Heat-bath dynamics of an Ising chain with second-neighbour coupling

Each site of an infinite chain has a spin + or −. A configuration's weight has a factor 1/2 for each pair of equal neighbours, 3/2 for each equal pair at distance 2 and 4 for each + spin. At rate 1 each site is redrawn given all the others. Bound the generator's gap Δ in equilibrium.

All bounds are rounded outwards (lower ones down, upper ones up), and net rates are rounded down. The percentage width comes from the printed bounds, as does the percentage after “at least”, which is rounded down.

Minus the generator is H = Σhᵢ, with projectors hᵢ = 1 − (conditional average over site i). In each context, with a dot for that site, the odds of +:− are
9:4 in ++·++
1:1 in ++·+− −+·++
9:1 in ++·−+ +−·++
4:1 in ++·−− +−·+− −+·−+ −−·++
36:1 in +−·−+
16:1 in +−·−− −−·−+
4:9 in −+·+−
16:9 in −+·−− −−·+−
64:9 in −−·−−

Path coupling gives Δ ≥ κ if a one-site difference between two copies always heals faster, by κ, than it spreads. It spreads to a neighbour at the difference of that neighbour's two flip rates. The worst contexts, one for each net rate:
context | healing rate | spreading rates at offsets −2,−1,1,2 | net
++++·++++ | 1 | 5/26, 27/130, 27/130, 5/26 | 1/5
++++·−+−+ | 1 | 5/26, 3/10, 3/10, 20/629 | 0.175
++++·−+−− | 1 | 5/26, 3/10, 3/10, 80/1241 | 0.143
++++·++−− | 1 | 5/26, 27/130, 3/10, 4/25 | 7/50
−++−·−++− | 1 | 4/25, 3/10, 3/10, 4/25 | 2/25
So Δ ≥ 2/25. Taking each rate at its worst over all contexts, as Dobrushin does, leaves 1 − 5/26 − 108/325 − 108/325 − 5/26, which fails.

H² is H plus anticommutators, and only nearby ones can be negative. They obey {hᵢ,hⱼ} ≥ −c(hᵢ + hⱼ), with c the largest canonical correlation below 1 between the two sites, given the rest. The leading cases at each distance, one for each nonzero value:
context | joint weights | c²
++··++ | [[81,36], [36,4]] | 972²/(117·40·117·40) = 0.0431
++··+− | [[9,9], [4,1]] | 27²/(18·5·13·10) = 81/1300
++··−− | [[16,4], [16,1]] | 48²/(20·17·32·5) = 18/425
+−··−− | [[256,144], [64,9]] | 6912²/(400·73·320·153) = 0.0334
−+··+− | [[4,4], [4,1]] | 12²/(8·5·8·5) = 9/100
−+··−− | [[64,16], [144,9]] | 1728²/(80·153·208·25) = 0.0469
−−··−− | [[1024,576], [576,81]] | 248832²/(1600·657·1600·657) = 0.0560
++·+·++ | [[9,4], [4,4]] | 20²/(13·8·13·8) = 25/676
++·+·−+ | [[9,1], [4,1]] | 5²/(10·5·13·2) = 1/52
++·+·−− | [[36,9], [16,9]] | 180²/(45·25·52·18) = 2/65
++·−·++ | [[36,4], [4,1]] | 20²/(40·5·40·5) = 1/100
++·−·+− | [[144,36], [16,9]] | 720²/(180·25·160·45) = 2/125
−+·−·+− | [[64,16], [16,9]] | 320²/(80·25·80·25) = 16/625
−+·−·−− | [[256,16], [64,9]] | 1280²/(272·73·320·25) = 64/6205
So c ≤ 0.3 and 5/26 at distances 1 and 2: H² ≥ (1 − 2Σc)H gives Δ ≥ 1/65.

The transfer matrix on ++, +−, −+, −− is [[12,4,0,0], [0,0,24,2], [8,6,0,0], [0,0,16,3]]/4. From 4x⁴ − 15x³ − 27x² + 75x − 25 = 0 its top eigenvalue is 4.388, with left vector (1, 0.4652, 0.6942, 0.06392) and right (1, 1.388, 0.9303, 1.023). Unrounded, these give P(+++) = 0.290018, P(++−) = 0.134228, P(+−+) = 0.251013, P(+−−) = 0.022996, P(−++) = 0.134228, P(−+−) = 0.139781, P(−−+) = 0.022996, P(−−−) = 0.004740.

Upper bounds. A test function Σₓe^(ikx)uₓ gives Δ ≤ f/S, its Dirichlet form over its variance, per site. Below, [w] is 1 where the string w occurs and 0 elsewhere. For u = spin at k = π, f sums probability × rate × |change|² over one direction of each move that contributes: ++(−→+)++ 0.06024 × 9/13 × 4; ++(−→+)+− 0.06273 × 1/2 × 4; ++(−→+)−+ 0.009340 × 9/10 × 4; ++(−→+)−− 0.001925 × 4/5 × 4; −+(−→+)++ 0.06273 × 1/2 × 4; −+(−→+)+− 0.06532 × 4/13 × 4; −+(−→+)−+ 0.009726 × 4/5 × 4; −+(−→+)−− 0.002005 × 16/25 × 4; +−(−→+)++ 0.009340 × 9/10 × 4; +−(−→+)+− 0.009726 × 4/5 × 4; +−(−→+)−+ 0.003258 × 36/37 × 4; +−(−→+)−− 0.0006717 × 16/17 × 4; −−(−→+)++ 0.001925 × 4/5 × 4; −−(−→+)+− 0.002005 × 16/25 × 4; −−(−→+)−+ 0.0006717 × 16/17 × 4; −−(−→+)−− 0.0001384 × 64/73 × 4. S is the Fourier sum of the covariances at all distances, and both come from unrounded values. The best few distinct bounds from each length of string, with k the best multiple of π/2 or π/3 for each u:
u | mean | covariance at distance 0, 1, … | k | S | f | Δ ≤
spin | 0.397 | 0.843, −0.253, 0.214 | π | 2.248 | 0.6684 | 0.298
[++] | 0.424 | 0.244, 0.110, 0.0183 | 0 | 0.537 | 0.536 | 0.999
[+−] | 0.274 | 0.199, −0.0751, 0.0530 | π | 0.580 | 0.205 | 0.354
[+−+] | 0.251 | 0.188, −0.0630, 0.0543 | π | 0.551 | 0.171 | 0.311
[−+−] | 0.140 | 0.120, −0.0195, 0.0458 | π | 0.3301 | 0.1658 | 0.503
[+−+−] | 0.128 | 0.112, −0.0164, 0.0434, −0.0164 | π | 0.3145 | 0.1682 | 0.535
Optimizing u on 3, 4, 5, 7, 9 sites (4, 8, 16, 64, 256 parameters, 0.4 s) gives Δ ≤ 0.2965, 0.2964, 0.2964, 0.2964, 0.2964 at k = π.

Lower bounds. Let εₘ be the least nonzero level of m consecutive terms with the worst fixed boundary. Terms more than 2 apart commute, so their products are ≥ 0, and ‖h‖ ≤ 1. Squaring the block and adding its translates, as Knabe did, then gives Δ ≥ (mεₘ − 2²)/(m − 2), which no length below makes positive. A semidefinite program also finds a γ for which H² − γH splits into positive m-term pieces and positive distant products, so Δ ≥ γ.
m | largest matrix | εₘ ≥ | that boundary | unknowns in the program | γ | seconds
3 | 8 | 0.5721 | −+…−− | 96 | 0.286 | 0.06
4 | 16 | 0.4892 | −−…−− | 448 | 0.2938 | 0.1
5 | 32 | 0.4448 | −+…−− | 1920 | 0.2938 | 2
6 | 64 | 0.4075 | −−…−− | – | not run | 0.04
7 | 128 | 0.3881 | −−…−− | – | not run | 0.1
8 | 256 | 0.3690 | −−…−− | – | not run | 0.5

So 0.2938 ≤ Δ ≤ 0.2964, a width of 0.88% of the upper bound. The level ε₈ exceeds Δ by at least 24%.